Relaxation rate of a facilitated spin chain with additive rates

In equilibrium the sites of an infinite chain independently hold 0 or 1, with probabilities 2/3 and 1/3. Site i is redrawn at a rate equal to the number of the sets {i − 2, i + 1}, {i + 1, i + 2} and {i − 2, i − 1, i + 2} that hold only 1's. Bound the generator's gap Δ.

All bounds are rounded outwards (lower ones down, upper ones up). The percentage after “at least” comes from the printed bounds, and is rounded down.

Minus the generator is H = Σhᵢ, where hᵢ = g(1 − average over site i), and the rate g depends on the context, which is written with a dot for that site. A site with 11 on its right is always mobile, so that string can spread to free any site, and only constants are invariant.

On 2 free sites (in parentheses) between fixed ones, the slowest blocks of H are
00(00,01,10,11)11 (and 1 more with this spectrum): [[1,−1,0,0], [−2,3,0,−1], [0,0,1,−1], [0,−2,−2,4]]/3, characteristic polynomial x(x − 1)(3x² − 6x + 1), eigenvalues 0, (3 − √6)/3, 1, (3 + √6)/3
00(01,11)10 (and 4 more with this spectrum): [[1,−1], [−2,2]]/3, eigenvalues 0, 1
01(00,01,10,11)11: [[2,−2,0,0], [−4,5,0,−1], [0,0,3,−3], [0,−2,−6,8]]/3, characteristic polynomial x(9x³ − 54x² + 83x − 18), eigenvalues 0, 0.258, 2.16, 3.58
10(00,01,10,11)11: [[1,−1,0,0], [−2,4,0,−2], [0,0,1,−1], [0,−4,−2,6]]/3, characteristic polynomial x(x − 1)(3x² − 9x + 2), eigenvalues 0, (9 − √57)/6, 1, (9 + √57)/6
11(00,01,10,11)10: [[2,−1,−1,0], [−2,5,0,−3], [−2,0,3,−1], [0,−6,−2,8]]/3, characteristic polynomial x(x − 1)(3x² − 15x + 14), eigenvalues 0, 1, (15 − √57)/6, (15 + √57)/6
11(01,10,11)01: [[1,0,−1], [0,1,−1], [−2,−2,4]]/3, eigenvalues 0, 1/3, 5/3

On 3 free sites, the slowest blocks of H are
00(000,001,010,011,100,101,110,111)11: [[1,−1,0,0,0,0,0,0], [−2,3,0,−1,0,0,0,0], [0,0,1,−1,0,0,0,0], [0,−2,−2,5,0,0,0,−1], [0,0,0,0,2,−2,0,0], [0,0,0,0,−4,5,0,−1], [0,0,0,0,0,0,3,−3], [0,0,0,−2,0,−2,−6,10]]/3, characteristic polynomial x(729x⁷ − 7290x⁶ + 26487x⁵ − 44118x⁴ + 34335x³ − 11514x² + 1505x − 54), eigenvalues 0, 0.0564, 0.193, 0.355, 1.06, …
10(000,001,010,011,100,101,110,111)11: [[1,−1,0,0,0,0,0,0], [−2,3,0,−1,0,0,0,0], [0,0,2,−1,0,0,−1,0], [0,−2,−2,6,0,0,0,−2], [0,0,0,0,2,−2,0,0], [0,0,0,0,−4,5,0,−1], [0,0,−2,0,0,0,5,−3], [0,0,0,−4,0,−2,−6,12]]/3, characteristic polynomial x(243x⁷ − 2916x⁶ + 12960x⁵ − 27630x⁴ + 29631x³ − 14858x² + 2678x − 132), eigenvalues 0, 0.0785, 0.212, 1.09, 1.27, …

Upper bounds. A test function Σₓe^(ikx)uₓ gives Δ ≤ f/S, its Dirichlet form over its variance, per site. Below, [w] is 1 where the string w occurs and 0 elsewhere. For u = [000000] at k = 0, f sums probability × rate × |change|² over one direction of each move that contributes: 00000(1→0)11 32/6561 × 2/3 × 1. S is the Fourier sum of the covariances at all distances, and both come from unrounded values. The best few distinct bounds from each length of string, with k the best multiple of π/2 or π/3 for each u:
u | mean | covariance at distance 0, 1, … | k | S | f | Δ ≤
[0] | 2/3 | 2/9 | 0 | 2/9 | 14/243 | 7/27
[00] | 4/9 | 20/81, 8/81 | 0 | 4/9 | 28/729 | 7/81
[10] | 2/9 | 14/81, −4/81 | π | 22/81 | 10/243 | 5/33
[000] | 8/27 | 152/729, 80/729, 32/729 | 0 | 376/729 | 8/729 | 1/47
[010] | 4/27 | 92/729, −16/729, 8/729 | π | 140/729 | 16/729 | 4/35
[0000] | 16/81 | 1040/6561, 608/6561, 320/6561, 128/6561 | 0 | 3152/6561 | 16/2187 | 3/197
[00000] | 32/243 | 0.114, 0.0704, 0.0412, 0.0217, … | 0 | 7840/19683 | 32/6561 | 3/245
[000000] | 64/729 | 0.0801, 0.0508, 0.0313, 0.0183, … | 0 | 163648/531441 | 64/19683 | 27/2557
Optimizing u on 2, 3, 7, 9 sites (2, 4, 64, 256 parameters, 0.2 s) gives Δ ≤ 0.0695, 0.0200, 0.00620, 0.00438 at k = 0.

Lower bounds. Let εₘ be the least nonzero level of m consecutive terms with the worst fixed boundary. Terms more than 2 apart commute, so their products are ≥ 0, and ‖h‖ ≤ 3. Squaring the block and adding its translates, as Knabe did, then gives Δ ≥ (mεₘ − 2² × 3)/(m − 2), which no length below makes positive. More flexibly, a semidefinite program makes Σᵢⱼhᵢhⱼ/(m − |i − j|) − γΣhᵢ/m + Y⊗1 − 1⊗Y ≥ 0 on the block, where Y acts on the excited states of m − 1 terms, within each class of strings that they connect. Over all translates Y cancels and only distant products are missing, so H² ≥ γH and Δ ≥ γ.
m | largest matrix | εₘ ≥ | that boundary | unknowns in Y | γ | seconds
3 | 8 | 0.0564 | 00…11 | 45 | fails (≈ −0.93) | 0.04
4 | 16 | 0.0234 | 00…11 | 234 | fails (≈ −0.34) | 0.08
5 | 32 | 0.0166 | 00…11 | 1048 | fails (≈ −0.065) | 0.5
6 | 64 | 0.0114 | 00…11 | 4480 | fails (≈ −0.029) | 15
7 | 128 | 0.00852 | 00…11 | – | not run | 0.08
8 | 256 | 0.00669 | 00…11 | – | not run | 0.3

So Δ ≤ 0.00438, and none of these lower bounds is positive. The level ε₈ exceeds Δ by at least 52%.